Weighted cluster bounds for the attractive Hubbard model on a branched chain with four sites per cell at n = 1/2

Spin-½ electrons move on an infinite one-dimensional lattice with sites A, B, C and D in each cell. Each cell's bonds, with the far end's cell offset in brackets, are of four types:
  α: A–C
  β: A–D
  γ: B–D
  δ: D–D(1)
Coordination numbers are 2 for A, 1 for B and C, and 4 for D.

  H = −Σ_bonds t T_ij + Σ_sites U d_i,

with T_ij = Σ_σ (c†_iσ c_jσ + h.c.), n_i = n_i↑ + n_i↓ and d_i = n_i↑ n_i↓. Here t = 1 and U = −8. There are n = 1/2 electrons per site, or 2 per cell, and e is the ground-state energy per site. How well do clusters of 2 to 8 sites, and stars, bound e from below?

Bounds are rounded outwards (lower ones down, upper ones up), and levels are rounded down unless marked “about”. Unless stated otherwise, gaps and percentages come from the printed numbers.

Single bonds. Sharing each site's terms equally among its bonds writes H − μ Σ n_i, with μ = −4.5, as a sum of two-site operators h.
  α, 1 per cell (1 = A, 2 = C): h = −T_12 − 4 d_1 − 8 d_2 + 2.25 n_1 + 4.5 n_2. With N = 0 to 4 electrons the lowest levels are 0, 3.375 − 0.125√145 ≥ 1.8698, 0.0612, 4.125 − 0.125√113 ≥ 2.7962 and 1.5.
  β, 1 per cell (1 = A, 2 = D): h = −T_12 − 4 d_1 − 2 d_2 + 2.25 n_1 + 1.125 n_2. The levels are 0, 1.6875 − 0.0625√337 ≥ 0.5401, −0.6374, 2.0625 − 0.0625√305 ≥ 0.9709 and 0.75.
  γ, 1 per cell (1 = B, 2 = D): h = −T_12 − 8 d_1 − 2 d_2 + 4.5 n_1 + 1.125 n_2. The levels are 0, 2.8125 − 0.0625√985 ≥ 0.8509, −0.2244, 3.4375 − 0.0625√697 ≥ 1.7874 and 1.25.
  δ, 1 per cell (1 = D, 2 = D): h = −T_12 − 2(d_1 + d_2) + 1.125(n_1 + n_2). The levels are 0, 0.125, 1.25 − √5 ≥ −0.9861, 0.375 and 0.5.
A cell has ⟨Σ n_i⟩ = 2, so e ≥ [0 − 0.6374 − 0.2244 − 0.9861 − 4.5 × 2]/4 ≥ −2.7120.

Stars. Give each site its own terms, with μ = −4.1, and half of each of its bonds. Its neighbours then enter through a single orbital 2, with hopping ½√(Σt²).
  A: Σt² = 2 × 1², so h = −√0.5 T_12 − 8 d_1 + 4.1 n_1, with lowest level −0.3689 at N = 2.
  B: Σt² = 1², so h = −0.5 T_12 − 8 d_1 + 4.1 n_1, with lowest level −0.1711 at N = 2.
  C: Σt² = 1², so h = −0.5 T_12 − 8 d_1 + 4.1 n_1, with lowest level −0.1711 at N = 2.
  D: Σt² = 4 × 1², so h = −T_12 − 8 d_1 + 4.1 n_1, with lowest level −0.7387 at N = 2.
So e ≥ [−0.3689 − 0.1711 − 0.1711 − 0.7387 − 4.1 × 2]/4 ≥ −2.4125.

Upper bounds come from trial states. Uncorrelated sites, filled at random so as to minimize just the on-site terms, have energy −2. A BCS state (on-site pair amplitudes up to 0.44) gives e ≤ −2.2046. Matrix-product states of bond dimension 16 and 40 give e ≤ −2.2433 and −2.2453. A gap is the distance from a lower bound to −2.2453, relative to the energy −2 + 2.2453 = 0.2453 gained over the uncorrelated sites.

Anderson's clusters. Averaging a ground state over the lattice's symmetries keeps its energy and gives equivalent terms equal means. So if a cluster operator h has the same total coefficient, for each type of term, as one cell of H − μ Σ n_i, then 4e − 2μ = ⟨h⟩, which is at least the lowest level λ of h over all sectors of particle number and Sᶻ. Each bound has its own best μ, and a cluster's means refer to a mixture of the lowest states of h with the right density. Several clusters (I, II, …) may share h, and then their λ add. In equal sharing, each of them counts once for every symmetric copy that it has per cell. The table gives the lower bound on e when each total is shared equally, and when the shares are optimized. Sites are named by position, so B1 is site B of cell 1.
row | sites | bonds | largest sector | equal weights | optimized | gap | seconds
(a) | A0 B0 D0; A0 C0 D0; A0 D0 D1 | 1β 1γ; 1α 1β; 1β 1δ | 9 | −2.6213 | −2.4549 | 85% | 0.2
(b) | A0 C0 D0; B0 D0 D1 | 1α 1β; 1γ 1δ | 9 | −2.5197 | −2.4921 | 101% | 0.1
(c) | A0 B0 C0 D0; A0 B0 D0 D1 | 1α 1β 1γ; 1β 1γ 1δ | 36 | −2.4940 | −2.3799 | 55% | 0.2
(d) | A0 B0 C0 D0; A0 C0 D0 D1 | 1α 1β 1γ; 1α 1β 1δ | 36 | −2.4815 | −2.4518 | 84% | 0.3
(e) | A0 B0 C0 D0 D1 | 1α 1β 1γ 1δ | 100 | −2.3847 | −2.3510 | 43% | 0.1
(f) | A0 B0 C0 D0 A1 D1 | 1α 2β 1γ 1δ | 400 | −2.4010 | −2.3486 | 42% | 0.4
(g) | D0 A1 B1 C1 D1 D2 | 1α 1β 1γ 2δ | 400 | −2.3640 | −2.2666 | 8.7% | 0.3
(h) | A0 B0 C0 D0 A1 B1 D1 | 1α 2β 2γ 1δ | 1225 | −2.3884 | −2.3396 | 38% | 2
(i) | B0 D0 A1 B1 C1 D1 D2 | 1α 1β 2γ 2δ | 1225 | −2.3431 | −2.2656 | 8.3% | 2
(j) | A0 B0 C0 D0 A1 B1 C1 D1 | 2α 2β 2γ 1δ | 4900 | −2.3390 | −2.3390 | 38% | 4
With equal weights (f) and (h) each lose to some smaller cluster. Optimized, (g) with 6 sites beats every equal-weight row.

Number the sites as listed, from 1. Row (a) has bonds β 13, γ 23 in I, α 12, β 13 in II and β 12, δ 23 in III. Its optimized weights, at μ = −4.42, round to
  h on I = −0.02 T_13 − T_23 + 0.02 d_1 − 8 d_2 + 0.09 d_3 + 4.42 n_2 + 0.37 n_3.
  h on II = −T_12 − 0.1 T_13 − 1.26 d_1 − 8 d_2 + 0.01 d_3 + 1.01 n_1 + 4.42 n_2 + 0.01 n_3.
  h on III = −0.88 T_12 − T_23 − 6.76 d_1 − 8.9 d_2 + 0.8 d_3 + 3.41 n_1 + 4.51 n_2 − 0.47 n_3.
With 0, 1, 2, … electrons the lowest levels are about 0.000, −0.003, −0.004, −0.002, 0.020, 1.00, 1.69 on I; 0.000, −0.003, −0.004, 0.05, 0.08, 1.51, 1.63 on II; 0.00, −0.67, −0.974, −0.970, −0.976, −0.50, 0.04 on III. The proved minima give e ≥ [−0.0038 − 0.0040 − 0.9762 − 4.42 × 2]/4 = −2.4560. A separate certificate, not shown, has less rounded coefficients, and its own minima over all particle numbers give −2.4549.

Row (f) has bonds α 13, β 14 56, γ 24, δ 46. Its optimized weights, at μ = −4.25, round to
  h = −T_13 − 0.88 T_14 − 0.12 T_56 − T_24 − T_46 − 8.01 d_1 + 0.01 d_5 − 8 d_2 − 8 d_3 − 7 d_4 − d_6 + 4.25 n_1 + 4.25 n_2 + 4.25 n_3 + 3.72 n_4 + 0.53 n_6.
The levels are about 0.00, −0.05, −0.893, −0.898, −0.899, −0.879, −0.868, −0.52, −0.49, 0.38, 0.40, 1.92, 2.00. The proved minimum gives e ≥ [−0.8986 − 4.25 × 2]/4 ≥ −2.3497. A separate certificate with less rounded coefficients gives −2.3486.

Row (g) has bonds α 24, β 25, γ 35, δ 15 56. Its optimized weights, at μ = −4.25, round to
  h = −T_24 − T_25 − T_35 − (T_15 + T_56)/2 − 8 d_2 − 8 d_3 − 8 d_4 − 0.08(d_1 + d_6)/2 − 7.92 d_5 + 4.25 n_2 + 4.25 n_3 + 4.25 n_4 + 0.04(n_1 + n_6)/2 + 4.21 n_5.
The levels are about 0.00, −0.11, −0.563, −0.548, −0.567, −0.553, −0.568, −0.28, −0.30, 0.56, 0.54, 1.87, 2.00. The proved minimum gives e ≥ [−0.5678 − 4.25 × 2]/4 ≥ −2.2670. A separate certificate with less rounded coefficients gives −2.2666.

Row (i) has bonds α 35, β 36, γ 12 46, δ 26 67. In its certificate, at μ = −4.25, h is the sum over rows of the coefficient times the average of the operators.
operators | equal share | mean at equal shares (uncertified) | optimized coefficient, rounded
T_ij on γ bonds, total −1:
  T_12 | 1/2 | 0.92 | −0.08
  T_46 | 1/2 | 0.41 | −0.92
T_ij on δ bonds, total −1:
  T_26 | 1/2 | 0.51 | −0.52
  T_67 | 1/2 | 0.54 | −0.48
d_i on B, total −8:
  d_1 | 1/2 | 0.36 | −0.78
  d_4 | 1/2 | 0.02 | −7.22
d_i on D, total −8:
  d_2 | 1/3 | 0.48 | −0.32
  d_6 | 1/3 | 0.50 | −7.77
  d_7 | 1/3 | 0.04 | 0.09
n_i on B, total 4.25:
  n_1 | 1/2 | 0.79 | 0.43
  n_4 | 1/2 | 0.06 | 3.82
n_i on D, total 4.25:
  n_2 | 1/3 | 1.06 | 0.18
  n_6 | 1/3 | 1.18 | 4.11
  n_7 | 1/3 | 0.12 | −0.04
The terms that leave no choice add −T_35 − T_36 − 8 d_3 − 8 d_5 + 4.25 n_3 + 4.25 n_5.
The levels are about 0.00, −0.12, −0.567, −0.565, −0.562, −0.559, −0.551, −0.47, −0.45, −0.24, −0.21, 0.55, 0.60, 1.85, 2.00. The proved minimum gives e ≥ [−0.5668 − 4.25 × 2]/4 = −2.2667. A separate certificate with less rounded coefficients gives −2.2656. Equal weights let ⟨n_6⟩ exceed ⟨n_7⟩ by 1.06, and the optimum brings both to about 0.91.

Reweighting (i) gains 0.0775, or 79% of its gap at equal weights. By the unrounded bounds of separate runs, reweighting only n_i gives 31% of that gain, only d_i gives 27% and only T_ij gives 9%. Reweighting all but n_i gives 28%, all but d_i gives 32% and all but T_ij gives 94%.

The gap 0.0203 of (i) splits among the terms of H by the difference of their uncertified means:
term | coefficient per site | mean in the bound | in the best trial state | part of the gap
T_ij on α bonds | −0.25 | 0.40244 | 0.37658 | 0.0065
T_ij on β bonds | −0.25 | 0.58105 | 0.66945 | −0.0221
T_ij on γ bonds | −0.25 | 0.36895 | 0.37715 | −0.0021
T_ij on δ bonds | −0.25 | 0.66172 | 0.43678 | 0.0562
d_i on A | −2 | 0.31264 | 0.34390 | −0.0625
d_i on B | −2 | 0.04484 | 0.05312 | −0.0166
d_i on C | −2 | 0.13172 | 0.08647 | 0.0905
d_i on D | −2 | 0.39182 | 0.40672 | −0.0298
These approximate parts add up to 0.0201.

Result: −2.2656 ≤ e ≤ −2.2453, a gap of 8.3%. The lower bound comes from the separate certificate for row (i). The best mean-field energy found, −2.2046, is too high by 0.0407 to 0.0610.